A strict-correlation bound on the ground state of four electrons hopping on 8 sites of a simple cubic lattice

A finite lattice model has four spin-polarized electrons, at most one per site. The sites are A (1,0,0), B (1,1,0), C (2,1,0), D (0,2,0), E (1,2,0), F (1,1,1), G (0,2,1), H (1,2,1). The screened pair energy 120 exp(−r/2)/r is rounded to w = 73, 42, 29, 22, 18, 14 at squared distances r² = 1, 2, 3, 4, 5, 6. An attraction −w to B (−100 on the site itself) gives the rounded site energies v = A −73, B −100, C −73, D −42, E −73, F −73, G −29, H −42. With n_i counting the particles on site i, the Hamiltonian is Ĥ = T + Σ v_i n_i + W, where W is the total repulsion and T hops with amplitude −t = −20 along the bonds AB, BC, BE, BF, DE, DG, EH, FH, GH. E₀ is its lowest eigenvalue.

Bounds are rounded outwards (lower ones down, upper ones up). Gaps come from the printed numbers.

The pair energies are
   B  C  D  E  F  G  H
A 73 42 18 22 42 14 18
B    73 42 73 73 29 42
C       18 42 42 14 29
D          73 29 73 42
E             42 42 73
F                42 73
G                   73

Upper bounds. Without hopping, the best configuration (list of occupied sites) is ACEG, with repulsion 42 + 22 + 14 + 42 + 14 + 42 = 176 and site energy −248, so E₀ ≤ −72. A trial vector from diagonalizing 70 states gives E₀ ≤ −128.57, with ⟨n⟩ = A 0.94, B 0.20, C 0.91, D 0.65, E 0.21, F 0.56, G 0.20, H 0.35 (rounding makes them total 4.02). Gaps are relative to the 56.57 that hopping gains.

Lower bounds. For any potential u, Ĥ = (T + Σ (v_i + u_i) n_i) + (W − Σ u_i n_i). The first part describes free fermions, and is at least the sum of its lowest filled levels, which are rounded down here. The second is classical, and is at least its minimum over the 70 configurations.
1. Take u = 0. The filled levels sum to −131.19 − 90.12 − 77.16 − 73.00 = −371.47. The classical minimum is 167, at ACDH. So E₀ ≥ −204.47 (gap 134%).
2. Take u = −v, which leaves bare hopping. The filled levels sum to −51.01 − 29.23 − 12.00 + 0.00 = −92.24. The classical minimum is 176 − 248 = −72, at ACEG. So E₀ ≥ −164.24 (gap 63%).
3. Take the mean field of the trial occupations, Σ_{j≠i} w_ij ⟨n_j⟩, rounded and shifted: u = (0, 137, 9, 1, 76, 52, 35, 48). The filled levels sum to −78.53 − 66.79 − 58.47 − 36.22 = −240.01. The classical minimum is 301 − 300 = 1, at BEFG. So E₀ ≥ −239.01 (gap 195%).
4. Maximize over u, which is Kohn–Sham theory with the strictly correlated functional, and round: u = (26, 105, 37, 0, 41, 56, 0, 32). The filled levels sum to −75.43 − 57.98 − 41.70 − 36.19 = −211.30. The classical minimum is 235 − 163 = 72, at ABDH (tied with ACDF, ACDH, ACEF, ACEG and BCDH). So E₀ ≥ −139.30 (gap 19%).

Before u is rounded, mixtures of the free ground states and of the classical minima share one density, A 0.93, B 0.25, C 0.82, D 0.69, E 0.31, F 0.38, G 0.24, H 0.37 (uncertified; rounding makes them total 3.99). The determinant of the filled levels is itself a trial state, with energy at most −121.7. The gap of 10.73 has two sources: the trial vector lies 3.36 above step 4's sum of levels and 7.37 above its classical minimum. Eight of the vector's likeliest configurations are
configuration | repulsion W | Σu | W − Σu above its minimum | probability
ACDF | 42 + 18 + 42 + 18 + 42 + 29 = 191 | 119 | 0 | 0.271
ACDH | 42 + 18 + 18 + 18 + 29 + 42 = 167 | 95 | 0 | 0.200
ACEF | 42 + 22 + 42 + 42 + 42 + 42 = 232 | 160 | 0 | 0.097
ACFG | 42 + 42 + 14 + 42 + 14 + 42 = 196 | 119 | 5 | 0.090
ACDE | 42 + 18 + 22 + 18 + 42 + 73 = 215 | 104 | 39 | 0.039
ACGH | 42 + 14 + 18 + 14 + 29 + 73 = 190 | 95 | 23 | 0.038
ABCD | 73 + 42 + 18 + 73 + 42 + 18 = 266 | 168 | 26 | 0.030
ABDH | 73 + 18 + 18 + 42 + 42 + 42 = 235 | 163 | 0 | 0.028

Changing the hopping, with u optimized anew and each gap relative to that hopping's gain:
t | E₀ ≥, with u = 0 | E₀ ≥, best u | E₀ ≤ | gap
2 | −152.9 | −75.07 | −72.69 | 345%
5 | −157.1 | −82.98 | −77.06 | 117%
15 | −185.8 | −118.92 | −109.24 | 26%
20 | −204.5 | −139.30 | −128.57 | 19%
50 | −332.8 | −270.78 | −257.30 | 7.3%
200 | −1018.7 | −958.86 | −942.52 | 1.9%